Carrying a lower bound's operators from one geometry to the next: two C–N σ bonds and one lone pair of trimethylamine

Trimethylamine (C₃H₉N, SMILES CN(C)C, with its heavy atoms numbered from the left). Bond lengths in Å: C1–N, N–C4 1.45. We keep 6 electrons in 5 atom-centred combinations of RHF/6-31G* orbitals, and freeze the other 28. They are 1 = sp(C1→N), 2 = sp(N→C1), 3 = sp(N→C4), 4 = sp(C4→N), 5 = sp(N).

Let a_p and b_p remove an up and a down electron from orbital p, and E_pq = a_p†a_q + b_p†b_q. Then H = Σ h_pq E_pq + ½ Σ (pq|rs) (E_pq E_rs − δ_qr E_ps) is defined by these rounded integrals, with h_pq = h_qp and (pq|rs) = (qp|rs) = (rs|pq). Any others are set to zero. That can drop small repulsion integrals, apart from their mean field, which we add to h. With that and the rounding, this H is only a model of the active space. Energies are in millihartree.
h11 = −2358, h22 = −3546, h33 = −3546, h44 = −2358, h55 = −3187, h12 = −475, h13 = −100, h14 = −61, h15 = −77, h23 = −143, h24 = −100, h25 = −101, h34 = −475, h35 = −101, h45 = −77
(11|11) = 770, (11|22) = 524, (11|33) = 394, (11|44) = 271, (11|55) = 375, (22|22) = 950, (22|33) = 750, (22|44) = 394, (22|55) = 651, (33|33) = 950, (33|44) = 524, (33|55) = 651, (44|44) = 770, (44|55) = 375, (55|55) = 705
(12|12) = 17, (13|13) = 5, (15|15) = 8, (23|23) = 70, (24|24) = 5, (25|25) = 59, (34|34) = 17, (35|35) = 59, (45|45) = 8
(11|12) = 26, (11|13) = −16, (11|14) = −5, (11|15) = −26, (11|23) = 20, (11|24) = 15, (11|25) = 20, (11|35) = −17, (22|12) = 13, (22|13) = 8, (22|23) = 28, (22|24) = 25, (22|25) = 33, (22|34) = −14, (22|35) = −18, (22|45) = 13, (33|12) = −14, (33|13) = 25, (33|15) = 13, (33|23) = 28, (33|24) = 8, (33|25) = −18, (33|34) = 13, (33|35) = 33, (44|13) = 15, (44|14) = −5, (44|23) = 20, (44|24) = −16, (44|25) = −17, (44|34) = 26, (44|35) = 20, (44|45) = −26, (55|12) = −7, (55|13) = 15, (55|15) = 20, (55|23) = −20, (55|24) = 15, (55|25) = 34, (55|34) = −7, (55|35) = 34, (55|45) = 20
(12|23) = 6, (12|35) = −6, (13|23) = −4, (13|25) = −5, (13|35) = 6, (15|23) = −7, (15|35) = 7, (23|24) = −4, (23|25) = −7, (23|34) = 6, (23|35) = −7, (23|45) = −7, (24|25) = 6, (24|35) = −5, (25|34) = −6, (25|45) = 7

E₀ is the lowest energy of this finite-basis H for 6 electrons with total spin 0. ⟨H⟩ is linear in the moments γ_pq = ⟨E_pq⟩ and Γ(pq|rs) = ⟨E_pq E_rs⟩ − δ_qr γ_ps, the spin-free one- and two-electron reduced density matrices (RDMs). As H is real, we can take the state to be real, with γ_pq = γ_qp and Γ(pq|rs) = Γ(rs|pq) = Γ(qp|sr). Minimizing ⟨H⟩ over all values of the moments that meet a chosen set of necessary conditions is a semidefinite program, and gives a lower bound (the variational 2-RDM method, or bootstrap).

Our operators are the excitations E_pq, the triplet excitations M_pq = √6 b_p†a_q, the singlet pairs S_pq = b_q a_p + b_p a_q, the triplet pairs T_pq = √6 a_q a_p, the hole pairs S† and T†, and c_p = √2 a_p and c†. The square roots only clear fractions. Averaging a state over all directions of its spin leaves γ and Γ unchanged, so we always do so, for trial states too. Then γ and Γ determine the averages of our operators' products. Normal ordering gives
⟨E_pq†E_rs⟩ = δ_pr γ_qs + Γ(qp|rs)
⟨M_pq†M_rs⟩ = 3δ_pr γ_qs − Γ(qp|rs) − 2Γ(qs|rp)
⟨S_pq†S_rs⟩ = Γ(pr|qs) + Γ(ps|qr)
⟨T_pq†T_rs⟩ = Γ(pr|qs) − Γ(ps|qr)
For holes, add 2δ_pq w_rs + 2δ_rs w_pq − δ_ps w_rq − δ_rq w_ps to each Γ(pq|rs), where w = δ − γ.

The N-representability conditions that we impose are:
- Sum rules, two for the number of electrons and one for the total spin: Σ γ_pp = 6, Σ_r Γ(pq|rr) = 5γ_pq and Σ_r Γ(pr|rq) = −γ_pq.
- Box bounds: 0 ≤ γ_pp ≤ 2, 0 ≤ Γ(pp|qq) ≤ 4, and any other γ is within ±1 and Γ within ±2.
- ⟨A†A⟩ ≥ 0 for each single operator A above.
- The square O†O has ⟨O†O⟩ ≥ 0 for every real combination O of the operators in a chosen basis, so that their moment matrix ⟨A†B⟩ is positive semidefinite. It has a block for each type of operator, and the constant 1 counts as type E. Complete blocks give the P (S, T), Q (S†, T†) and G (E, M) conditions.

This H is small enough to diagonalize, so we do that first. To make a trial state, we take the main kets of the exact lowest state, and optimize and round their amplitudes. This trial state, which we don't normalize, gives an upper bound. In its kets, pq creates the singlet pair a_p†b_q† + a_q†b_p†, and pp creates a_p†b_p†.
ψ = 200|12 34 55⟩ + 194|22 34 55⟩ + 193|12 33 55⟩ + 175|22 33 55⟩ + 152|11 33 55⟩ + 152|22 44 55⟩ + 141|11 34 55⟩ + 141|12 44 55⟩ + 91|11 44 55⟩ + 7|14 23 55⟩ − 6|11 22 33⟩ − 6|11 22 34⟩ − 6|12 33 44⟩ − 6|22 33 44⟩ − 5|11 22 55⟩ − 5|14 22 55⟩ − 5|14 33 55⟩ − 5|33 44 55⟩ − 4|11 22 44⟩ − 4|11 25 34⟩ − 4|11 25 44⟩ − 4|11 33 44⟩ − 4|12 35 44⟩ − 4|13 22 55⟩ − 4|24 33 55⟩ − 3|11 25 33⟩ − 3|11 35 44⟩ − 3|22 35 44⟩ + 2|14 22 33⟩ − |14 22 35⟩
Its energy is U ≈ −12305.033, and its correlation energy, counted from the determinant of its most occupied natural orbitals, is 34. The orbitals hold 0.88, 1.12, 1.12, 0.88 and 2.00 electrons. By the gap we mean U minus the lower bound, and by a gain or loss a rise or fall of the lower bound. We also solve with complete blocks beforehand, and use that bound and E₀ to judge our progress and decide when to stop.

We start from 79 operators, and add 7 by a quick search that, after each solve, takes the candidate with the highest estimated gain per operator. That gives this basis:
Complete blocks: c, c†
Block E: all but E15, E25, E35, E45, E51, E52 and E54
Block M: all but M25, M35, M45, M53 and M54
Block S: all but S15, S25, S35 and S45
Block S†: all but S15† and S35†
Block T: all but T15, T25, T35 and T45
Block T†: all but T15†, T25† and T35†
The bound is then −12322.48.

At each step we look for single operators or small groups that would rule out the current minimizer, and shortlist them, mainly by cheap estimates that use ψ. We try each candidate by solving again, and keep the one that raises the bound most per operator. Those that we show or work through are picked afterwards: the winner, and a sample that favours large gains and violations. Choices are made before rounding, and ties or very near ties are broken arbitrarily. Gains, losses and computed bounds follow from the rounded gaps, so a very small gain or loss shows as zero. Moments, matrix entries, weights and other diagnostics are each rounded from unrounded values, so they can disagree in the last digits, or show as zero when small. Numbers are computed in floating point unless they are called proved. Proved bounds are rounded outwards, and the windows between them come from the printed numbers, as do percentages. By the minimizer we mean the optimal moments, taken near their analytic centre if they aren't unique.

The dual solution is a certificate: it writes ⟨H⟩ as the bound plus nonnegative terms, such as weighted squares. A term's slack is its value in ψ, so the slacks add up to the gap and show where the bound, or ψ, falls short. In a tight certificate, an operator's square can therefore have a large weight only if the operator nearly annihilates ψ. A certificate's split into squares isn't unique, so squares that we quote in different places can come from different splits. In tables, O combines the new operators, and perhaps some already in the basis, so that its square has a negative average at the minimizer.

Step 1. The gap is 17.45. We try 24 candidates, and show 9.
Terms with most slack, taking at most one from each block: 5.0(2 − Γ(25|43)) has 10.1.
add | O | ⟨O†O⟩ | in ψ | gain
E51 | E51 − 0.7 E44 + 0.5 E43 | −0.20 | 0.027 | 3.49
E52 | E52 − 0.7 E43 | −2.0 | 0.85 | 12.54
E54 | E54 + 0.8 E23 | −1.3 | 0.32 | 12.13
M53 | M53 + 0.8 M33 + 0.8 M43 | −0.10 | 0.008 | 1.24
M54 | M54 + 0.8 M23 | −3.8 | 1.0 | 12.64
S35 | S24 − 0.7 S35 − 0.6 S13 | −0.79 | 0.66 | 8.49
S15† | S15† + 0.7 S14† + 0.7 S24† | −0.11 | 0.009 | 2.05
S35† | S35† − 0.8 S24† | −1.2 | 0.35 | 12.07
T35† | T35† + 0.8 T24† | −3.9 | 1.0 | 11.35
We keep M54, which moves an electron from sp(C4→N) to sp(N) and flips its spin. Since M54 puts an electron into the nearly full sp(N), it nearly annihilates ψ, and its square averages to only 0.0034 there. The new certificate has M54 in the square of M54 + 0.28 M44 + 0.22 M33 + 0.18 M14 + …, with weight 46.

Steps 2 to 4, showing only what we keep:
step | gap | add | O | ⟨O†O⟩ | in ψ | gain
2 | 4.81 | E51 | E51 + 0.5 E33 − 0.4 E11 − 0.4 E22 + 0.3 E43 | −0.029 | 0.015 | 1.13
3 | 3.68 | E45 | E44 + 0.8 E34 − 0.77 E33 − 0.66 E43 − 0.15 E22 − 0.07 E45 | −0.0035 | 0.0047 | 0.62
4 | 3.06 | E15 | E33 − 0.9 E34 − 0.9 E44 + 0.7 E43 − 0.15 E11 + 0.06 E15 | −0.0012 | 0.0043 | 0.45

With 4 operators added, the gap is 2.612. We stop here, and accept this gap against the 1.455 that complete blocks would leave. We try removing each operator in turn, and drop 25 that add little. We keep these, with a gap of 2.722:
Block E: all but E25, E35, E52, E54 and E55
Block M: all but M13, M24, M25, M35, M45, M53 and M55
Block S: S11, S12, S13, S22, S33, S34, S44, S55
Block S†: all but S15† and S35†
Block T†: T12†, T13†, T14†, T24†, T34†

The sum-of-squares certificate for the conditions that we chose, rounded to rational numbers and verified in exact arithmetic, proves E₀ ≥ −12307.755. These are some of its main squares:
weight | operator | slack
313 | E44 + 0.62 E34 − 0.47 E43 − 0.73 + … | 0.20
242 | E11 + 0.6 E21 − 0.45 E12 − 0.41 + … | 0.22
94 | M44 + 0.81 M11 + 0.66 M33 + 0.56 M22 + … | 0.10
58 | M22 + 0.59 M12 + 0.54 M51 − 0.54 M21 + … | 0.17
The operator E44 − 0.9 E43 takes an electron from the antibonding combination of sp(C4→N) and sp(N→C4), φ4 − 0.9φ3 (where φ_p is orbital p), which holds only 0.017 electrons. So its square averages to only 0.050 in ψ, against 1.2 for E44 alone.
The operator E11 − 0.9 E12 takes an electron from the antibonding combination of sp(C1→N) and sp(N→C1), φ1 − 0.9φ2, which holds only 0.017 electrons. So its square averages to only 0.049 in ψ, against 1.2 for E11 alone.
The sum M33 + M44 is √6 times the spin-lowering operator of sp(N→C4) and sp(C4→N) together, whose spins largely cancel: its square averages to 0.004 in ψ, against 1.7 for M44 alone.

With the trial state, we have proved −12307.755 ≤ E₀ ≤ −12305.032, a window of 2.723, or 8.0% of ψ's correlation energy. Our earlier diagonalization gave E₀ ≈ −12305.254, so the lower bound is off by 2.501 and the upper by 0.222.

The next geometry: two C–N σ bonds and one lone pair of trimethylamine with its N–C4 bond stretched to 1.95 Å. We number each geometry's orbitals to match the last as well as we can, by their names, integrals and mean-field density, and carry each operator over by those numbers. H now has these integrals:
h11 = −2305, h22 = −3417, h33 = −3190, h44 = −1918, h55 = −3116, h12 = −483, h13 = −43, h14 = −25, h15 = −97, h23 = −102, h24 = −42, h25 = −161, h34 = −157, h35 = −119, h45 = −67
(11|11) = 770, (11|22) = 525, (11|33) = 388, (11|44) = 229, (11|55) = 371, (22|22) = 956, (22|33) = 709, (22|44) = 306, (22|55) = 647, (33|33) = 792, (33|44) = 378, (33|55) = 621, (44|44) = 658, (44|55) = 298, (55|55) = 738
(12|12) = 16, (13|13) = 6, (15|15) = 9, (23|23) = 69, (25|25) = 56, (34|34) = 11, (35|35) = 59, (45|45) = 3
(11|12) = 25, (11|13) = −19, (11|14) = −9, (11|15) = −31, (11|23) = 5, (11|24) = 6, (11|25) = 23, (11|35) = −16, (22|12) = 17, (22|13) = 3, (22|14) = −3, (22|23) = 12, (22|24) = 9, (22|25) = 37, (22|34) = −23, (22|35) = −13, (22|45) = 7, (33|12) = −7, (33|13) = 19, (33|15) = 14, (33|23) = 31, (33|24) = 4, (33|34) = −9, (33|35) = 43, (33|45) = 4, (44|13) = 12, (44|15) = 4, (44|23) = 20, (44|24) = −5, (44|25) = −7, (44|35) = 30, (44|45) = −9, (55|12) = −8, (55|13) = 11, (55|15) = 25, (55|23) = −25, (55|24) = 6, (55|25) = 32, (55|34) = −17, (55|35) = 21, (55|45) = 11
(12|13) = −3, (12|15) = −3, (12|23) = 3, (12|25) = 4, (12|35) = −6, (13|25) = −6, (13|35) = 7, (15|23) = −6, (15|35) = 5, (23|24) = −6, (23|25) = −8, (23|34) = 5, (23|35) = 13, (23|45) = −4, (24|35) = −4, (25|34) = −4, (25|35) = −9, (34|35) = 4, (35|45) = −3

As before, we first diagonalize H, solve with complete blocks, and make a trial state:
ψ = 100|12 34 55⟩ + 96|22 34 55⟩ + 77|12 33 55⟩ + 70|11 34 55⟩ + 68|22 33 55⟩ + 63|22 44 55⟩ + 62|11 33 55⟩ + 56|12 44 55⟩ + 35|11 44 55⟩ − 7|14 22 55⟩ − 5|13 22 55⟩ + 5|14 23 55⟩ − 5|22 33 44⟩ + 4|11 24 55⟩ − 4|12 33 44⟩ − 4|14 33 55⟩ − 4|24 33 55⟩ − 3|11 22 34⟩ − 3|11 33 44⟩ − 3|12 33 45⟩ − 3|22 33 45⟩ − 3|33 44 55⟩ − 2|11 22 33⟩ + 2|11 23 55⟩ − 2|11 25 34⟩ − 2|11 25 44⟩ − 2|11 33 45⟩ − 2|11 35 44⟩ − 2|12 35 44⟩ − 2|22 35 44⟩
Its energy is U ≈ −11180.434, and its correlation energy, counted from the determinant of its most occupied natural orbitals, is 54. The orbitals hold 0.88, 1.12, 1.09, 0.91 and 2.00 electrons.

With the same 65 operators, the bound is −11186.05 and the gap is 5.62. This is what removing some of them would lose, for the last H and for this one:
operator | loss before | loss now
E22 | 1.55 | 3.61
E24 | 0.50 | 0.53
E34 | 3.37 | 5.08
E44 | 1.92 | 5.18
M32 | 0.080 | 0.28
S44 | 0.181 | 0.18
S12† | 2.12 | 4.10
S45† | 24.47 | 1.70
T34† | 0.43 | 0.66

If a square averages to −v at the minimizer, forcing it up to zero should raise the bound by about kv²/2, where k is its stiffness. A new operator often gains more than that, since it allows other squares too. One extra solve gives the stiffness of every square: 1/k = gᵀ(∇²Φ)⁻¹g, where g is the gradient of that average with respect to the independent moments, and Φ = −μ Σ log det is the interior-point solver's barrier, summed over the blocks and scalar inequalities, at the central path's point with μ = gap/200. These estimates can be a poor guide, so we leave them out at steps where box bounds account for much of the gap, and out of a step's table, or its set of worked examples, if that has an estimate far above the gap.

Step 1. The gap is 5.62. We try 25 candidates, and show 10.
Slack in each block or other part of the certificate, leaving out any that rounds to zero: E 2.3, M 1.5, S 0.2, S† 1.3, T† 0.3.
(a) The minimizer has Γ(13|25) = 0.023 (0.000 in ψ; coefficient −12 in ⟨H⟩, counting every term with this moment), Γ(23|25) = 0.008 (0.000 in ψ; coefficient −16 in ⟨H⟩), γ22 = 1.124, γ33 = 1.093, Γ(13|31) = −0.458, Γ(13|32) = −0.526, Γ(23|32) = −0.636 and Γ(25|52) = −1.118. For O = E52 − 0.6 E23 − 0.56 E13,
⟨O†O⟩ = [γ22 + Γ(25|52)] + 0.36[γ33 + Γ(23|32)] + 0.3136[γ33 + Γ(13|31)] − 1.2Γ(23|25) − 1.12Γ(13|25) + 0.672Γ(13|32) = 0.0060 + 0.1645 + 0.1991 − 0.0096 − 0.0258 − 0.3535 = −0.0193, against 0.011 in ψ.
Adding E52 would give the enlarged matrix the lowest eigenvalue −0.041, whose eigenvector's square has stiffness 530, which suggests a gain of 0.45. It gains 1.04.
(b) The minimizer has Γ(14|55) = −0.094 (−0.076 in ψ; coefficient 0 in ⟨H⟩) and Γ(35|45) = 0.060 (0.030 in ψ; coefficient −6 in ⟨H⟩). For A = M54, B = M51, C = M34 and D = M35,
⟨A†A⟩ = 3γ44 − 2Γ(44|55) − Γ(45|54) = 0.0186
⟨A†B⟩ = 3γ14 − 2Γ(14|55) − Γ(15|54) = 0.0072, ⟨B†B⟩ = 3γ11 − 2Γ(11|55) − Γ(15|51) = 0.024
⟨A†C⟩ = −Γ(34|45) − 2Γ(35|44) = 0.045, ⟨B†C⟩ = −2Γ(14|35) − Γ(15|34) = −0.012, ⟨C†C⟩ = 3γ44 − 2Γ(33|44) − Γ(34|43) = 0.70
⟨A†D⟩ = −3Γ(35|45) = −0.180, ⟨B†D⟩ = −3Γ(15|35) = 0.068, ⟨C†D⟩ = 3γ45 − 2Γ(33|45) − Γ(34|53) = 0.06, ⟨D†D⟩ = 3γ55 − 2Γ(33|55) − Γ(35|53) = 2.72
So O = A − 0.5B − 0.1C + 0.08D has ⟨O†O⟩ = −0.0036, against 0.012 in ψ.
Adding M35 would give eigenvalue −0.019 and stiffness 2300, so we expect 0.42. It gains 0.48.
Gains from other candidates: E54 → 0.59; M24 → 0.37; M53 → 0.36; S15 → 0.06; S25 and S35 → 0.17; S35† → 0.78; T35† → 0.24; T45† → 0.19.
We keep E52, which moves an electron from sp(N→C1) to sp(N). Since E52 puts an electron into the nearly full sp(N), it nearly annihilates ψ, and its square averages to only 0.0023 there. The new certificate has E52 in the square of E22 + E52 − 0.92 E53 − 0.76 + …, with weight 25, and its cross terms with E52 supply −46 of the coefficient −204 of γ23 in ⟨H⟩.

With 1 operator added, the gap is 4.58. We stop here, and accept this gap against the 2.629 that complete blocks would leave. We try removing each operator in turn, and drop M14, M41, S13, S14† and T14†, which add little. The gap is then 4.88.

The sum-of-squares certificate for the conditions that we chose, rounded to rational numbers and verified in exact arithmetic, proves E₀ ≥ −11185.32. These are some of its main squares:
weight | operator | slack
343 | E11 + 0.49 E21 − 0.36 E12 − 0.91 + … | 0.47
242 | E44 + 0.45 E34 − 0.34 E43 − 0.59 + … | 0.47
202 | E22 − 0.45 E21 + 0.39 E12 − 0.98 + … | 0.23
75 | M22 − 0.41 M21 + 0.38 M11 + 0.34 M12 + … | 0.20
The operator E11 − 0.9 E12 takes an electron from the antibonding combination of sp(C1→N) and sp(N→C1), φ1 − 0.9φ2, which holds only 0.020 electrons. So its square averages to only 0.052 in ψ, against 1.2 for E11 alone.

With the trial state, we have proved −11185.32 ≤ E₀ ≤ −11180.43, a window of 4.89, or 9.1% of ψ's correlation energy. Our earlier diagonalization gave E₀ ≈ −11181.05, so the lower bound is off by 4.27 and the upper by 0.62.

The next geometry: two C–N σ bonds and one lone pair of trimethylamine with its N–C4 bond stretched to 2.35 Å. The orbitals are now 1 = sp(C1→N), 2 = sp(N→C1), 3 = p(N→C4), 4 = sp(C4→N), 5 = sp(N). H now has these integrals:
h11 = −2263, h22 = −3344, h33 = −3003, h44 = −1670, h55 = −3096, h12 = −483, h13 = −13, h14 = −11, h15 = −108, h23 = −59, h24 = −3, h25 = −181, h34 = −52, h35 = −93, h45 = −37
(11|11) = 770, (11|22) = 525, (11|33) = 385, (11|44) = 204, (11|55) = 368, (22|22) = 957, (22|33) = 688, (22|44) = 259, (22|55) = 644, (33|33) = 714, (33|44) = 305, (33|55) = 611, (44|44) = 599, (44|55) = 258, (55|55) = 755
(12|12) = 16, (13|13) = 5, (15|15) = 9, (23|23) = 67, (25|25) = 53, (34|34) = 9, (35|35) = 65
(11|12) = 25, (11|13) = −18, (11|14) = −10, (11|15) = −34, (11|24) = 3, (11|25) = 25, (11|34) = −4, (11|35) = −14, (22|12) = 17, (22|14) = −4, (22|23) = 3, (22|25) = 40, (22|34) = −25, (22|35) = −10, (33|12) = −4, (33|13) = 13, (33|15) = 15, (33|23) = 21, (33|25) = 9, (33|34) = −16, (33|35) = 36, (44|13) = 10, (44|15) = 4, (44|23) = 16, (44|25) = −3, (44|34) = −8, (44|35) = 29, (44|45) = −5, (55|12) = −10, (55|13) = 9, (55|15) = 28, (55|23) = −24, (55|25) = 26, (55|34) = −19, (55|35) = 9, (55|45) = 4
(12|15) = −3, (12|25) = 4, (12|35) = −5, (13|23) = 3, (13|25) = −5, (13|35) = 7, (14|23) = 3, (15|23) = −4, (15|25) = −3, (15|35) = 4, (23|24) = −5, (23|25) = −6, (23|34) = 4, (23|35) = 25, (23|45) = −3, (24|35) = −3, (25|34) = −3, (25|35) = −11, (34|35) = 3, (35|45) = −4

As before, we first diagonalize H, solve with complete blocks, and make a trial state:
ψ = 100|12 34 55⟩ + 96|22 34 55⟩ + 70|11 34 55⟩ + 58|12 33 55⟩ + 52|22 44 55⟩ + 51|22 33 55⟩ + 47|11 33 55⟩ + 44|12 44 55⟩ + 26|11 44 55⟩ − 9|14 22 55⟩ − 7|12 33 45⟩ + 6|11 24 55⟩ − 6|22 33 45⟩ − 5|11 33 45⟩ + 5|14 23 55⟩ − 5|22 33 44⟩ − 4|12 33 44⟩ − 4|13 22 55⟩ − 3|11 22 34⟩ − 3|11 33 44⟩ − 2|11 22 33⟩ + 2|11 23 55⟩ − 2|11 25 34⟩ − 2|12 35 44⟩ + 2|14 22 33⟩ − 2|22 35 44⟩ − |11 25 44⟩ − |11 35 44⟩ − |14 33 55⟩ − |15 22 34⟩
Its energy is U ≈ −10697.430, and its correlation energy, counted from the determinant of its most occupied natural orbitals, is 76. The orbitals hold 0.87, 1.13, 1.05, 0.95 and 1.99 electrons, each rounded separately.

With the same 61 operators, the bound is −10703.63 and the gap is 6.20. This is what removing some of them would lose, for the last H and for this one:
operator | loss before | loss now
E23 | 2.20 | 4.78
E31 | 29.2 | 29.6
E52 | 2.14 | 4.20
M31 | 0.38 | 0.82
S12 | 0.63 | 0.66
S55 | 0.26 | 0.25
S23† | 36.1 | 44.1
S44† | 0.45 | 1.00
S45† | 0.58 | 1.13
T24† | 0.39 | 0.15

Step 1. The gap is 6.20. We try 33 candidates.
Slack by part: single operators 0.1, E 3.1, M 1.2, S 0.3, S† 1.2, T† 0.3.
Terms with most slack: the square of E11 − 0.62 E44 + 0.59 E32 − 0.78 + … with weight 59 has 0.9; the square of S55† + 0.75 S25† + 0.47 S22† + 0.31 S33† + … with weight 59 has 0.7.
The off-diagonal moments that lower the minimizer's energy most, relative to ψ, are γ25 = 0.004 (−0.002 in ψ; coefficient −362 in ⟨H⟩), Γ(23|32) = −0.635 (−0.615 in ψ; coefficient 67 in ⟨H⟩) and γ23 = 0.048 (0.038 in ψ; coefficient −118 in ⟨H⟩).
As a check, we then solve for each operator not yet in block E, with these gains: E25 → 0.58; E35 → 0.32; E54 → 0.62; E55 → 0.00.
And for each not yet in block M: M13 → 0.15; M14 → 0.07; M24 → 0.08; M25 → 0.15; M35 → 0.37; M41 → 0.07; M45 → 0.14; M53 → 0.12; M55 → 0.00.
And for each not yet in block S: S13 → 0.03; S14 → 0.02; S15 → 0.08; S23 → 0.05; S24 → 0.01; S25 → 0.10; S35 → 0.07; S45 → 0.13.
And for each not yet in block S†: S14† → 0.10; S15† → 0.44; S35† → 0.49.
And for each not yet in block T†: T14† → 0.00; T15† → 0.18; T23† → 0.01; T25† → 0.11; T35† → 0.28; T45† → 0.06.
The best of these is also the best of our candidates. We keep E54, which moves an electron from sp(C4→N) to sp(N).

Step 2. The gap is 5.58. We try 33 candidates, and show 10.
(a) The minimizer has Γ(12|21) = 0.573 (0.564 in ψ; coefficient 16 in ⟨H⟩) and γ44 = 0.955 (0.951 in ψ). For A = T12† and B = T45†,
⟨A†A⟩ = 6 − 3γ11 − 3γ22 + Γ(11|22) − Γ(12|21) = 0.001
⟨A†B⟩ = Γ(14|25) − Γ(15|24) = 0.0069, ⟨B†B⟩ = 6 − 3γ44 − 3γ55 + Γ(44|55) − Γ(45|54) = 0.004
So O = A − 0.8B has ⟨O†O⟩ = −0.0075, against 0.0028 in ψ.
Adding T45† would give eigenvalue −0.0063 and stiffness 870, so we expect 0.02. It gains 0.03.
(b) The minimizer has Γ(35|55) = 0.056 (0.046 in ψ; coefficient 18 in ⟨H⟩) and Γ(55|55) = 1.976 (1.989 in ψ). For A = S35†, B = S55† and C = S34†,
⟨A†A⟩ = 2 − γ33 − γ55 + Γ(33|55) + Γ(35|53) = 0
⟨A†B⟩ = −2γ35 + 2Γ(35|55) = 0.012, ⟨B†B⟩ = 4 − 4γ55 + 2Γ(55|55) = 0.016
⟨A†C⟩ = −γ45 + Γ(33|45) + Γ(34|53) = −0.04, ⟨B†C⟩ = 2Γ(35|45) = 0.11, ⟨C†C⟩ = 2 − γ33 − γ44 + Γ(33|44) + Γ(34|43) = 1.53
So O = A − 0.7B + 0.1C has ⟨O†O⟩ = −0.017, against 0.0049 in ψ.
Adding S35† would give eigenvalue −0.020 and stiffness 630, so we expect 0.13. It gains 0.33.
(c) The minimizer has Γ(55|55) = 1.976 (1.989 in ψ) and Γ(15|55) = 0.001 (0.006 in ψ; coefficient 56 in ⟨H⟩). For A = S15†, B = S55† and C = S33†,
⟨A†A⟩ = 2 − γ11 − γ55 + Γ(11|55) + Γ(15|51) = 0.008
⟨A†B⟩ = −2γ15 + 2Γ(15|55) = −0.010, ⟨B†B⟩ = 4 − 4γ55 + 2Γ(55|55) = 0.016
⟨A†C⟩ = 2Γ(13|53) = −0.037, ⟨B†C⟩ = 2Γ(35|35) = −0.056, ⟨C†C⟩ = 4 − 4γ33 + 2Γ(33|33) = 0.36
So O = A + 0.9B + 0.2C has ⟨O†O⟩ = −0.018, against 0.0073 in ψ.
Adding S15† would give eigenvalue −0.018 and stiffness 2100, so we expect 0.34. It gains 0.51.
Gains from other candidates: E25 → 0.41; E35 → 0.35; M13 → 0.02; M14 → 0.01; M35 → 0.27; S25 → 0.08; S45 → 0.03.
We keep S15†, which puts a singlet pair into sp(C1→N) and sp(N).

With 2 operators added, the gap is 5.07. We stop here, and accept this gap against the 3.12 that complete blocks would leave. We try removing each operator in turn, and drop M42, M51, S44, S45† and T13†, which add little. The gap is then 5.37.

The sum-of-squares certificate for the conditions that we chose, rounded to rational numbers and verified in exact arithmetic, proves E₀ ≥ −10702.80. These are some of its main squares:
weight | operator | slack
388 | E11 + 0.51 E21 − 0.36 E12 − 0.93 + … | 0.5
228 | E44 − 0.44 E22 + 0.34 E34 − 0.45 + … | 0.5
52 | M22 − 0.51 M21 + 0.39 M33 + 0.34 M11 + … | 0.2
44 | M11 − 0.6 M12 + 0.59 M21 − 0.2 M34 + … | 0.3
The operator E11 − 0.9 E12 takes an electron from the antibonding combination of sp(C1→N) and sp(N→C1), φ1 − 0.9φ2, which holds only 0.02 electrons. So its square averages to only 0.055 in ψ, against 1.2 for E11 alone.

With the trial state, we have proved −10702.80 ≤ E₀ ≤ −10697.43, a window of 5.37, or 7.1% of ψ's correlation energy. Our earlier diagonalization gave E₀ ≈ −10698.03, so the lower bound is off by 4.77 and the upper by 0.60.

Here is a summary, with the gap that each H has if we give it the final basis, or complete blocks:
N–C4 in Å | gap at first | added | dropped | kept | gap then | with the final basis | with complete blocks
1.45 | 17.45 | 4 | 25 | 65 | 2.722 | 3.16 | 1.455
1.95 | 5.62 | 1 | 5 | 61 | 4.88 | 4.74 | 2.629
2.35 | 6.20 | 2 | 5 | 58 | 5.37 | 5.37 | 3.12